Delsarte–Yudin bounds for 29 pure states on ℂP² with the frame potential (1 − r²)⁷

N = 29 pure states of a system with 3 levels act as classical particles. Unit vectors x and y have the distance r = √(1 − |⟨x,y⟩|²). The energy E sums (1 − r²)⁷ over all 406 pairs, and E₀ is its minimum.

Bounds are rounded outwards (lower ones down, upper ones up). Gaps come from the printed bounds.

With t = |⟨x,y⟩|², a pair has f(t) = t⁷. The zonal polynomials of ℂP² are P₁ = (3t − 1)/2, P₂ = (10t² − 8t + 1)/3, P₃ = (35t³ − 45t² + 15t − 1)/4, P₄ = (126t⁴ − 224t³ + 126t² − 24t + 1)/5, … By the addition theorem, each structure factor S_k = 1 + (2/29) Σ_pairs P_k(t) is a sum of squares. For h = Σ c_k P_k,
E = 420.5 c₀ − 14.5 h(1) + Σ_pairs (f − h) + 14.5 Σ_(k≥1) c_k S_k,
so E₀ ≥ 420.5 c₀ − 14.5 h(1) if h ≤ f and c₁, c₂, … ≥ 0.

Where should h touch f? The uniform moments are ⟨t^j⟩ = 1/3, 1/6, 1/10, 1/15, … If S₁ to S_m vanished, a particle's 28 partners would have Σ t^j = 29⟨t^j⟩ − 1 = 26/3, 23/6, 19/10, 14/15, … up to j = m. Rule m, the Gauss or Radau quadrature for these sums, puts w partners at each root t of a polynomial. As f's derivatives are nonnegative, its Hermite interpolant there is an h ≤ f. Each has c_k ≥ 0, and proves E₀ ≥ 14.5 Σ w f. The last column is the rule's own 1 + Σ w P_(m+1)(t), which no real configuration can make negative. All entries are calculated from the unrounded t and w.
m | polynomial | t (w) | f(t) | lower bound | S_(m+1)
1 | 42t − 13 | 0.310 (28) | 0.0002722 | 0.11 | −3.8
2 | t(52t − 23) | 0 (8.41), 0.442 (19.59) | 0, 0.003312 | 0.94 | −1.8
3 | 200t² − 124t + 11 | 0.107 (14.03), 0.513 (13.97) | 1.634×10⁻⁷, 0.009316 | 1.886 | 0.85
At m = 4, the rule has a root outside (0, 1). Rule 3 has S₅ = 2.9, S₆ = −0.13, S₇ = 0.55, S₈ = 1.6, S₉ = 0.99.

For an explicit h of degree 3, round the nodes to 0.1, 0.1, 0.5, 0.5 (doubled where h is tangent). Calculated unrounded and shown to 5 decimals (or to one digit where that would give 0), f's divided differences are
order 0: 1×10⁻⁷, 1×10⁻⁷, 0.00781, 0.00781
order 1: 0.00001, 0.01953, 0.10938
order 2: 0.04881, 0.22461
order 3: 0.4395
h = 1×10⁻⁷ + 0.00001(t − 0.1) + 0.04881(t − 0.1)² + 0.4395(t − 0.1)²(t − 0.5)
= −0.00171 + 0.03859t − 0.25884t² + 0.4395t³
= 0.01196 + 0.06348 P₁ + 0.09187 P₂ + 0.05023 P₃.
Here f − h = (t − 0.1)²(t − 0.5)² f⁽⁴⁾(ξ)/24 ≥ 0, h(1) = 0.21754 and E₀ ≥ 1.87.

Rule 3 violates S₆ ≥ 0. Linear programs go further, with h ≤ f proved in interval arithmetic.
degree | k > 3 held at S_k ≈ 0 | nearest shells t (w) with w ≥ 0.01, uncertified | lower bound | next S_k ≤ −0.002 (k ≤ 16) | seconds
6 | 6 | 0 (0.35), 0.112 (13.77), 0.514 (13.87) | 1.899 | – | 0.06

The best of 1000 numerical descents has, numerically, 16 kinds of site, with t from 0.0002 to 0.600. Its verified energy gives 1.899 ≤ E₀ ≤ 2.135. Relative to the upper bound, the gap is 95% at degree 1, 56% at 2, 12% at 3 and 11% at 6.

Of the remaining gap of 0.236, Σ (f − h) supplies 65.3% (all shares are uncertified, and from unrounded values). Here the trial's pairs are assigned to the relaxed optimum's nearest shell in t:
r | partners, relaxed | partners, trial | share of gap
0.697 | 13.9 | 13.17 | 41.3%
0.942 | 13.8 | 13.17 | 22.5%
1.000 | 0.35 | 1.66 | 1.5%
The S_k supply 34.7%. Forbidding P_k at degree 6 adds the last column to the relative gap. A 0 means zero within the solvers' tolerance.
k | c_k | relaxed S_k | trial S_k | share of gap | loss
1 | 0.0646 | 0 | 0.0042 | 1.7% | 89%
2 | 0.0947 | 0 | 0.0078 | 4.6% | 79%
3 | 0.0503 | 0 | 0.030 | 9.4% | 43%
4 | 0 | 0.88 | 1.1 | 0% | 0
5 | 0 | 2.8 | 2.2 | 0% | 0
6 | 0.00650 | 0 | 0.48 | 19.0% | 0.57%

No slack term can exceed the gap, so a ground state has every r ≥ 0.36 (by interval bounds on the last f − h; the trial's least is 0.633) and S₁ ≤ 0.236/(14.5c₁) ≤ 0.26.